Temple's bound by hand for the lowest Pᵉ level of charges −1, −1, +2 with masses 2, 1, 18

Particles 1, 2 and 3 have charges −1, −1, +2 and masses 2, 1, 18, and move in continuous space. With ħ = 1,
H = p₁²/4 + p₂²/2 + p₃²/36 − 2/r₁ − 2/r₂ + 1/r₁₂,
where r₁ and r₂ are measured from particle 3 and p₃ = −p₁ − p₂.
The Pᵉ sector has L = 1 and even parity. It has no s orbitals, so its continuum starts at E∞ = −0.9, the 2p energy of the pair (1, 3), whose reduced mass is 1.8. Enclose its lowest level E₁ with a single exponential, relative to the binding energy B = E∞ − E₁.

Bounds are rounded outwards (lower ones down, upper ones up). Gaps and the final percentages come from the printed numbers.

Removing the recoil. Particle 3's kinetic energy and a share of particle 1's attraction form a hydrogenic problem, with no s wave in this sector, so p₃²/36 − 0.2/r₁ ≥ −18 × 0.2²/8. That leaves an atom with a fixed centre:
H ≥ H′ = p₁²/4 + p₂²/2 − 1.8/r₁ − 2/r₂ + 1/r₁₂ − 0.09

The next level. Removing the positive term 1/r₁₂ lowers the first levels to −1.4 (2p2p), −1.122222… (2p3p), −1.025 (2p4p) and −0.98 (2p5p). On 2p2p, 2p3p and 2p4p, r₁₂ has the matrix D ≈ [2.90462, −0.798456, −0.323080; −0.798456, 6.43982, −1.82771; −0.323080, −1.82771, 11.6092], and by Cauchy–Schwarz 1/r₁₂ is at least the operator that is D⁻¹ on them and 0 elsewhere (Bazley's projection). Adding D⁻¹ to their energies gives [−1.040078, 0.049689, 0.017839; 0.049689, −0.952815, 0.028054; 0.017839, 0.028054, −0.933948], with eigenvalues −1.06275, −0.96498 and −0.89911. 2p5p and the higher states stay put, so, rounding down, E₂ ≥ −0.98. With no level in between, (H − E₁)(H + 0.98) ≥ 0, which is Temple's E₁ ≥ ⟨H⟩ − σ²/(−0.98 − ⟨H⟩) for a state with ⟨H⟩ < −0.98 and variance σ².

An uncorrelated function. Take φ = A exp(−1.8r₁ − 0.35r₂), with wⱼ = xⱼ + iyⱼ, A = w₁z₂ − z₁w₂ and θᵢ the angle at particle i:
Hφ/φ ≈ −0.964653 − 227/(180r₂) + 1/r₁₂ − 0.035 cos θ₃.
Here ⟨1/r₂⟩ = 0.175, ⟨1/r₁₂⟩ ≈ 0.169201 and ⟨cos θ₃⟩ = 0, so ⟨H⟩ ≈ −0.964653 − 0.220694 + 0.169201 = −1.016146, which rounds up to −1.01614. Also ⟨1/r₁₂²⟩ ≈ 0.0373389, ⟨1/r₂²⟩ = 49/1200, ⟨1/(r₂r₁₂)⟩ ≈ 0.0380499, ⟨cos² θ₃⟩ = 0.2 and ⟨cos θ₃/r₁₂⟩ ≈ 0.00937746. The covariances of 1/r₂, 1/r₁₂ and cos θ₃ are
[0.010208, 0.0084397, 0; 0.0084397, 0.0087099, 0.0093775; 0, 0.0093775, 0.20000].
Weighted by the coefficients in Hφ/φ, the diagonal gives 0.016235 + 0.008710 + 0.000245 and the cross terms −0.021943, so σ² ≈ 0.003247. Subtracting 0.003247/0.03614 gives −1.1060 ≤ E₁ ≤ −1.01614.

For scale, a separate calculation with 126 Hylleraas terms gives −1.0393455 ≤ E₁ ≤ −1.0393413, whose upper end gives B ≈ 0.139. These are several choices of exp(−αr₁ − βr₂ + γr₁₂), some tuned on a coarse grid:
choice | α, β, γ | E₁ ≤ | σ² | E₁ ≥ | gap/B
hydrogenic | 1.8, 18/19, 0 | −0.9773 | 0.0344 | none, as ⟨H⟩ > −0.98 | –
tuned for ⟨H⟩ at γ = 0 | 1.75, 0.55, 0 | −1.0354 | 0.00581 | −1.1403 | 0.75
tuned for Temple at γ = 0 | 1.8, 0.35, 0 | −1.01614 | 0.003247 | −1.1060 | 0.65
tuned for ⟨H⟩ | 1.75, 0.65, 0.05 | −1.0363 | 0.004585 | −1.1178 | 0.59
tuned for Temple | 1.8, 0.35, 0 | −1.01614 | 0.003247 | −1.1060 | 0.65
exact cusps | 1.8, 18/19, 1/3 | −1.01068 | 0.02401 | −1.794 | 5.6

One more term, ψ = (1 + t f) A exp(−1.8r₁ − 0.35r₂), with t chosen for the lower bound:
f | t | E₁ ≤ | σ² | E₁ ≥ | gap/B
r₁₂ | 0.021 | −1.0130 | 0.00296 | −1.1027 | 0.65
(r₁₂ − r₂) | 0.022 | −1.0164 | 0.003126 | −1.1023 | 0.62
The table leaves out f = r₁₂², r₁r₂ cos θ₃, (r₁ − r₂)², r₁r₂, r₁, r₂ and r₂², each of which removes under 3% of the lower bound's error. For f = (r₁₂ − r₂), in Lehmann's form, E₁ ≥ −0.98 + ‖(H + 0.98)ψ‖²/⟨ψ|H + 0.98|ψ⟩ ≈ −0.98 − (0.004554 − 0.008260t + 0.2326t²)/(0.03615 + 0.03060t − 0.2880t²), which at t = 0.022 is at least −1.1023.

Measured from −1.0393413, that function's upper bound is 17% of B higher and its lower bound 45% lower, against 260% without repulsion. Bazley's small matrix itself gives E₁ ≥ −1.0628, which is 17% lower, and so beats every Temple bound from these one- and two-term functions.